Eleven impenetrable particles of unequal masses

Point particles of masses 3, 1, 6, 1, 4, 2, 6, 4, 4, 3 and 3 keep that order in a hard box of length 1. H = −Σ(1/mᵢ)∂ᵢ², and ψ vanishes at every contact, so this is a billiard in an 11-simplex. Bound its ground energy E, in units of π².

Bounds are rounded outwards (lower ones down, upper ones up). Percentages come from the printed bounds.

Equal masses m are free fermions with E = 506/m, and adding mass lowers E, so 253/3 ≤ E ≤ 506.

Let s₀, …, s₁₁ be the gaps. Their product φ is positive, and its local energy Hφ/φ, whose minimum is a lower bound (Barta), is 2/(3s₀s₁) + 2/(s₁s₂) + 1/(3s₂s₃) + 2/(s₃s₄) + 1/(2s₄s₅) + 1/(s₅s₆) + 1/(3s₆s₇) + 1/(2s₇s₈) + 1/(2s₈s₉) + 2/(3s₉s₁₀) + 2/(3s₁₀s₁₁). Apply AM–GM with the weights (5, 7, 2, 8, 2, 6, 2, 4, 4, 4, 5)/49. The resulting monomial is least at s = (5, 12, 9, 10, 10, 8, 8, 6, 8, 8, 9, 5)/98, so π²E ≥ 8×49³/(5¹⁰·6⁶·7⁷·8⁴²·9¹⁸·10²⁰·12²⁶·15¹⁰·16⁸)^(1/49), or E ≥ 119.8.

Dropping the kinetic energy of every (k + 1)-th particle turns it into a wall that may stand anywhere. A block between walls costs e/length², and by Hölder the blocks together cost at least (Σ∛e)³. Unequal blocks are triangles and tetrahedra, certified by finite elements. Their e and all cube roots are rounded down.

k | frozen particles | blocks' masses and e | cost
1 | 1, 3, 5, 7, 9, 11 | (1) 1; (1) 1; (2) 1/2; (4) 1/4; (3) 1/3 | (1 + 1 + 0.793 + 0.629 + 0.693)³ ≥ 69.68
1 | 2, 4, 6, 8, 10 | (3) 1/3; (6) 1/6; (4) 1/4; (6) 1/6; (4) 1/4; (3) 1/3 | (0.693 + 0.550 + 0.629 + 0.550 + 0.629 + 0.693)³ ≥ 52.48
2 | 1, 4, 7, 10 | (1, 6) 2.475; (4, 2) 1.821; (4, 4) 5/4; (3) 1/3 | (1.352 + 1.221 + 1.077 + 0.693)³ ≥ 81.91
2 | 2, 5, 8, 11 | (3) 1/3; (6, 1) 2.475; (2, 6) 1.555; (4, 3) 1.450 | (0.693 + 1.352 + 1.158 + 1.131)³ ≥ 81.40
2 | 3, 6, 9 | (3, 1) 3.111; (1, 4) 2.812; (6, 4) 1.031; (3, 3) 5/3 | (1.459 + 1.411 + 1.010 + 1.185)³ ≥ 129.9
3 | 1, 5, 9 | (1, 6, 1) 9.806; (2, 6, 4) 4.173; (3, 3) 5/3 | (2.140 + 1.609 + 1.185)³ ≥ 120.1
3 | 2, 6, 10 | (3) 1/3; (6, 1, 4) 5.466; (6, 4, 4) 3.062; (3) 1/3 | (0.693 + 1.761 + 1.452 + 0.693)³ ≥ 97.27
3 | 3, 7, 11 | (3, 1) 3.111; (1, 4, 2) 7.895; (4, 4, 3) 3.888 | (1.459 + 1.991 + 1.572)³ ≥ 126.6
3 | 4, 8 | (3, 1, 6) 5.925; (4, 2, 6) 3.962; (4, 3, 3) 4.237 | (1.809 + 1.582 + 1.618)³ ≥ 125.6

Each particle moves in k of its k + 1 rows, so E ≥ 69.68 + 52.48 ≥ 122.1, E ≥ (81.91 + 81.40 + 129.9)/2 ≥ 146.6 and E ≥ (120.1 + 97.27 + 126.6 + 125.6)/3 ≥ 156.5. From above, try Πsᵃ, with a power a for each gap.

gap | adjacent Σ1/m | a | Σ(1/m)/(2a − 1) | mean s
s₀ | 1/3 | 5/4 | 2/9 | 3.5/48 = 0.073
s₁ | 1/3 + 1 = 4/3 | 7/4 | 8/15 | 4.5/48 = 0.094
s₂ | 1 + 1/6 = 7/6 | 7/4 | 7/15 | 4.5/48 = 0.094
s₃ | 1/6 + 1 = 7/6 | 7/4 | 7/15 | 4.5/48 = 0.094
s₄ | 1 + 1/4 = 5/4 | 7/4 | 1/2 | 4.5/48 = 0.094
s₅ | 1/4 + 1/2 = 3/4 | 3/2 | 3/8 | 4/48 = 0.083
s₆ | 1/2 + 1/6 = 2/3 | 3/2 | 1/3 | 4/48 = 0.083
s₇ | 1/6 + 1/4 = 5/12 | 5/4 | 5/18 | 3.5/48 = 0.073
s₈ | 1/4 + 1/4 = 1/2 | 5/4 | 1/3 | 3.5/48 = 0.073
s₉ | 1/4 + 1/3 = 7/12 | 3/2 | 7/24 | 4/48 = 0.083
s₁₀ | 1/3 + 1/3 = 2/3 | 3/2 | 1/3 | 4/48 = 0.083
s₁₁ | 1/3 | 5/4 | 2/9 | 3.5/48 = 0.073

With Σ(2a + 1) = 48 and the fourth column's sum, Dirichlet's integral gives π²E ≤ 47×46×(196/45)/4. A polynomial factor improves on it:

degree | terms | E ≤ | excess over 156.5 | time
0 | 1 | 238.6 | 52% | 8 ms
1 | 12 | 234.4 | 50% | 9 ms
2 | 78 | 216.6 | 38% | 20 ms
3 | 364 | 211.3 | 35% | 0.3 s

So 156.5 ≤ E ≤ 211.3, where the lower bound is that of k = 3. The last trial state has the mean gaps (0.066, 0.102, 0.098, 0.099, 0.100, 0.085, 0.082, 0.070, 0.074, 0.078, 0.081, 0.065).